Is there a gap in a qubit chain with the moves 001 ↔ 101 and 010 ↔ 110?

Each site of an infinite chain has the states |0⟩, |1⟩, and H = Σhᵢ, where hᵢ acts on 3 consecutive sites as P₁ + P₂ + 2P₃, with orthogonal projectors on
P₁: 2|001⟩ − |101⟩
P₂: |010⟩ − |110⟩
P₃: the span of |011⟩, |100⟩, |111⟩
Bound Δ, the infimum of the positive spectrum over all finite defects and domain walls between zero-energy states.

All bounds are rounded outwards (lower ones down, upper ones up). The percentage width comes from the printed bounds, as does the percentage after “at least”, which is rounded down.

Up to period 3, the repeating pattern on which no term acts is 0.

Upper bounds. H maps a finite defect in such patterns only to other shapes and positions of it, and any positive level among these is at least Δ. A search of hundreds of defects for low levels gave this example:
- …000 11110101 000… reaches more than 1000 shapes. Keeping 3, 10, 40, 200, 1000 of them, always adding the narrowest neighbour (widths up to 8, 8, 8, 9, 11), and minimizing ⟨H²⟩/⟨H⟩, which ignores zero modes, gives Δ ≤ 5.55, 2.990, 2.9791, 2.9790, 2.9790.

On 4 sites, h₁+h₂ splits the strings on which it acts into connected classes:
0001 0101 1001 1101: [[8,−4,0,0], [−4,7,0,−5], [0,0,28,−4], [0,−5,−4,7]]/10, characteristic polynomial 25x⁴ − 125x³ + 180x² − 80x + 4, eigenvalues 0.0570, 0.730, 1.33, 2.88
0010 0110 1010 1110: [[13,−5,−4,0], [−5,25,0,0], [−4,0,7,−5], [0,0,−5,25]]/10, characteristic polynomial (x² − 3x + 1)(2x² − 8x + 7), eigenvalues (3 − √5)/2, (4 − √2)/2, (3 + √5)/2, (4 + √2)/2
0011 1011 (and 1 more with this spectrum): [[14,−2], [−2,11]]/5, eigenvalues 2, 3
0111 (and 1 more with this spectrum): 4
1000: 2

On 5 sites, h₁+h₂+h₃ has these classes:
00001 00101 01001 01101 10001 10101 11001 11101: [[8,−4,0,0,0,0,0,0], [−4,15,0,−5,0,−4,0,0], [0,0,33,−4,0,0,−5,0], [0,−5,−4,27,0,0,0,0], [0,0,0,0,28,−4,0,0], [0,−4,0,0,−4,9,0,−5], [0,0,−5,0,0,0,33,−4], [0,0,0,0,0,−5,−4,27]]/10, eigenvalues 0.423, 0.751, 1.60, 2.42, …
00010 00110 01010 01110 10010 10110 11010 11110: [[13,−5,−4,0,0,0,0,0], [−5,33,0,0,0,−4,0,0], [−4,0,12,−5,0,0,−5,0], [0,0,−5,45,0,0,0,0], [0,0,0,0,33,−5,−4,0], [0,−4,0,0,−5,27,0,0], [0,0,−5,0,−4,0,12,−5], [0,0,0,0,0,0,−5,45]]/10, eigenvalues 0.489, 1.13, 1.71, 2.35, …
00011 01011 10011 11011: [[28,−4,0,0], [−4,27,0,−5], [0,0,48,−4], [0,−5,−4,27]]/10, characteristic polynomial 25x⁴ − 325x³ + 1530x² − 3100x + 2284, eigenvalues 2.06, 2.73, 3.33, 4.88
00100 01100 10100 11100: [[33,−5,−4,0], [−5,45,0,0], [−4,0,27,−5], [0,0,−5,45]]/10, characteristic polynomial (x² − 7x + 11)(2x² − 16x + 31), eigenvalues (7 − √5)/2, (8 − √2)/2, (7 + √5)/2, (8 + √2)/2
00111 10111: [[24,−2], [−2,21]]/5, eigenvalues 4, 5
01000 11000: [[5,−1], [−1,5]]/2, eigenvalues 2, 3
01111 (and 1 more with this spectrum): 6
10000: 2

A short certificate, checked exactly, is M = 0.68{h₁,h₂} + 0.34{h₂,h₃} − 0.02{h₃,h₄} + 0.75{h₁,h₃} + 0.25{h₂,h₄} + {h₁,h₄} + ΣᵢΣ_P aᵢ(P) g(P) Pᵢ ≥ 0, where h = Σg(P) P:
projector | g | a₁, a₂, a₃, a₄ | g − Σa
P₁ | 1 | −1.4, 0.3, 0.4, 0.33 | 1.37
P₂ | 1 | −0.85, −0.8, 0.4, 0.88 | 1.37
P₃ | 2 | 0.01, 0.6, 0, 0.02 | 1.37
The anticommutators have total weight 1 at each distance up to 3, as in H², and farther terms commute and have products ≥ 0. So the translates of M add up to at most H² − 1.37H, and Δ ≥ 1.37.

Lower bounds. Let εₘ be the least nonzero level of m consecutive terms with open ends. Terms more than 2 apart commute, so their products are ≥ 0, and ‖h‖ ≤ 2. Squaring the block and adding its translates, as Knabe did, then gives Δ ≥ (mεₘ − 2² × 2)/(m − 2), which no length below makes positive. More flexibly, a semidefinite program makes Σᵢⱼhᵢhⱼ/(m − |i − j|) − γΣhᵢ/m + Y⊗1 − 1⊗Y ≥ 0 on the block, where Y acts on the excited states of m − 1 terms, within each class of strings that they connect. Over all translates Y cancels and only distant products are missing, so H² ≥ γH and Δ ≥ γ.
m | largest matrix | εₘ ≥ | in the class of | unknowns in Y | γ | seconds
3 | 8 | 0.4229 | 00001 | 29 | 1.31 | 0.03
4 | 16 | 0.4992 | 000001 | 101 | 1.82 | 0.07
5 | 32 | 0.5732 | 0000001 | 373 | 2.46 | 0.1
6 | 64 | 0.5755 | 00000001 | 1429 | 2.904 | 0.9
7 | 128 | 0.5769 | 000000001 | 5589 | 2.9745 | 20
8 | 256 | 0.5770 | 0000000001 | – | not run | 0.09

What mattered at m = 6. Each version of that inequality is limited by a worst block state (uncertified), whose products at distance 0, 1, … add up to about the best γ, in units of its energy. With Y = 0 it has <1, 2, 2, 28, 15, 53% of its energy on successive terms, whereas Y forces equal shares.
version | % of its energy in the leading parts of h | products by distance | γ
Y = 0 | P₁: 81, P₂: 16, P₃: 3 | 1.034, −0.101, −0.586, 0.034, 0.011, 0.001 | 0.393
no products beyond distance 2 | P₂: 59, P₃: 28, P₁: 13 | 1.278, 0.214, −0.128 | 1.36
full | P₃: 47, P₂: 40, P₁: 13 | 1.471, 0.296, 0.112, 0.394, 0.382, 0.250 | 2.904

So 2.9745 ≤ Δ ≤ 2.9790, a width of 0.15% of the upper bound. The level ε₈ ≤ 0.5771, with ≈0, <1, <1, 3, 2, 26, 15, 54% of its energy on successive terms, lies at least 80% below Δ: the ends put it inside the bulk gap.